Ground-state bootstrap of coupled anharmonic modes

On the whole of ℝ², with ħ = 1, H = ½(p_x² + p_y²) + V and
  V = 0.5x² + 0.1x⁴ + y² + 0.5x²y² − xy − 0.25xy².
Bound the ground energy E₀ on both sides.

Bounds, including derived ones, are rounded outwards (lower ones down, upper ones up). Widths, growth factors and percentages come from the printed numbers, and keep two significant digits.

The partial derivatives of V are
  V_x = 0.4x³ + xy² − 0.25y² + x − y
  V_y = x²y − 0.5xy − x + 2y
Stationarity, ⟨[H, O]⟩ = 0, gives
  O = xp_x: ⟨p_x²⟩ = 0.4⟨x⁴⟩ + ⟨x²y²⟩ − 0.25⟨xy²⟩ + ⟨x²⟩ − ⟨xy⟩
  O = yp_y: ⟨p_y²⟩ = ⟨x²y²⟩ − 0.5⟨xy²⟩ − ⟨xy⟩ + 2⟨y²⟩
  O = p_x: 0.4⟨x³⟩ + ⟨xy²⟩ − 0.25⟨y²⟩ + ⟨x⟩ − ⟨y⟩ = 0
  O = p_y: ⟨x²y⟩ − 0.5⟨xy⟩ − ⟨x⟩ + 2⟨y⟩ = 0
So E₀ = ⟨ε⟩, with ε = 0.3x⁴ + 1.5x²y² − 0.625xy² + x² − 2xy + 2y².

Every state has ⟨O†O⟩ ≥ 0, and the ground state also has ⟨O†[H, O]⟩ ≥ 0, as O cannot lower its energy. For O = ∂_x + W, with a polynomial W, these are ⟨P⟩ ≥ 0 and ⟨N⟩ ≥ 0, where
  P = xV_x + W² − W_x, N = ½V_xx − 2WV_x + 0.5|∇W|², and likewise in the other variables.

From below:
  O = ∂_x − 0.07 + x − 0.36y + 0.02x² + 0.02xy: P₁ = 0.4004x⁴ + 0.0008x³y + 1.0004x²y² + 0.04x³ + 0.0256x²y − 0.2644xy² + 1.9972x² − 1.7228xy + 0.1296y² − 0.18x + 0.0304y − 0.9951
  O = ∂_y − 0.02 − 0.35x + 1.3y − 0.01x² − 0.13xy: P₂ = 0.0001x⁴ + 0.0026x³y + 1.0169x²y² + 0.007x³ + 0.065x²y − 0.838xy² + 0.1229x² − 1.9048xy + 3.69y² + 0.144x − 0.052y − 1.2996
  ε − 0.5P₁ − 0.5P₂ = 0.09975x⁴ − 0.0017x³y + 0.49135x²y² − 0.0235x³ − 0.0453x²y − 0.0738xy² − 0.06005x² − 0.1862xy + 0.0902y² + 0.018x + 0.0108y + 1.14735
This equals 1.12 + vᵀGv, where the positive pivots of G's Gaussian elimination show that it is a sum of squares:
  v = (xy, x², y, x, 1), G = [0.49135, −0.00085, −0.0369, −0.02, −0.06; −0.00085, 0.09975, −0.00265, −0.01175, −0.04; −0.0369, −0.00265, 0.0902, −0.0331, 0.0054; −0.02, −0.01175, −0.0331, 0.01995, 0.009; −0.06, −0.04, 0.0054, 0.009, 0.02735], pivots ≈ 0.49, 0.10, 0.087, 0.0038, 0.0031
Hence E₀ ≥ 1.12.

From above:
  O = ∂_x + 1.6x: N₃ = −1.28x⁴ − 3.2x²y² + 0.8xy² − 2.6x² + 3.2xy + 0.5y² + 1.78
  O = ∂_y + 1.7y: N₄ = −3.4x²y² + 1.7xy² + 0.5x² + 3.4xy − 6.8y² − 0.25x + 2.445
  −ε − 0.361N₃ − 0.323N₄ − 0.071V_x − 0.012V_y = 0.16208x⁴ + 0.7534x²y² − 0.0284x³ − 0.012x²y − 0.2839xy² − 0.2229x² − 0.2474xy + 0.03365y² + 0.02175x + 0.047y − 1.432315
This equals −1.54 + vᵀGv:
  v = (xy, x², y, x, 1), G = [0.7534, 0, −0.14195, −0.0053, −0.123; 0, 0.16208, −0.0007, −0.0142, −0.113; −0.14195, −0.0007, 0.03365, −0.0007, 0.0235; −0.0053, −0.0142, −0.0007, 0.0031, 0.010875; −0.123, −0.113, 0.0235, 0.010875, 0.107685], pivots ≈ 0.75, 0.16, 0.0069, 0.0014, 0.0088
Hence E₀ ≤ 1.54.

Give weight 1 to x and y and weight 2 to each momentum. Both conditions, for all O up to a total weight, and stationarity, for products of two such O, form a semidefinite program in the moments. Its least and greatest ⟨H⟩ bound E₀, and its duals are checked exactly. The width between the bounds is relative to the zero-point energy, E₀ − min V ≈ 1.29.

constraints | free moments | lower | upper | width | seconds
⟨V⟩ with position moments only | 14 | −0.0001 | none | — | 0.04
weight 2, without ⟨O†[H, O]⟩ ≥ 0 | 11 | 1.16 | none | — | 0.06
weight 2 (8 operators) | 16 | 1.16 | 1.51 | 0.27 | 0.07
weight 3 (16 operators) | 34 | 1.28589 | 1.2945 | 0.0067 | 0.1
weight 4 (30 operators) | 51 | 1.2865253 | 1.286609 | 6.5×10⁻⁵ | 0.6
weight 5 (50 operators) | 84 | 1.28652764 | 1.28652772 | 6.2×10⁻⁸ | 4

Trial states give E₀ ≤ 1.331 (Hartree product) and E₀ ≤ 1.28652765 (44 oscillator states a variable). The bootstrap's upper bound passes the first at weight 3.

With constraints left out at weight 4, each bound's distance from the opposite end of the best interval, [1.28652764, 1.28652765], grows by the factor in brackets:

restriction | lower | upper
momenta appear in no product | 1.2844 (×910) | 1.46 (×2100)
⟨O†[H, O]⟩ ≥ 0 only to weight 3, stationarity kept | 1.28590 (×270) | 1.2945 (×98)
⟨O†O⟩ only to weight 3 | 1.28602 (×220) | 1.2885 (×24)
no O of weight 4 acts on x | 1.28628 (×110) | 1.2943 (×96)
no O of weight 4 acts on y | 1.28642 (×46) | 1.2908 (×53)

The same constraints bound other means. The further columns are uncertified.

mean of | certified at weight 4 | a loose optimum at weight 2, without ⟨O†[H, O]⟩ ≥ 0 | Hartree product state
x | [0.06304, 0.06322] | 0.067 | 0.061
y | [0.03953, 0.03967] | 0.048 | 0.026
x² | [0.41015, 0.41047] | 0.53 | 0.38
y² | [0.35434, 0.35453] | 0.41 | 0.33
xy | [0.08759, 0.08784] | 0.15 | 0.0016
x⁴ | [0.48148, 0.48161] | 0.29 | 0.42
p_x² | [0.65344, 0.65356] | 0.52 | 0.67

The covariance of x and y is in [0.08508, 0.08535], so they are correlated. A Gaussian with variances 0.37 and 0.33, centred at (0.06, 0.03), gives E₀ ≤ 1.3313, above the best upper bound by 3.5% of the zero-point energy. The harmonic approximation min V + ½Σω, with min V ≈ 0 and ω ≈ 0.62, 1.62, gives 1.12, which is provably too low.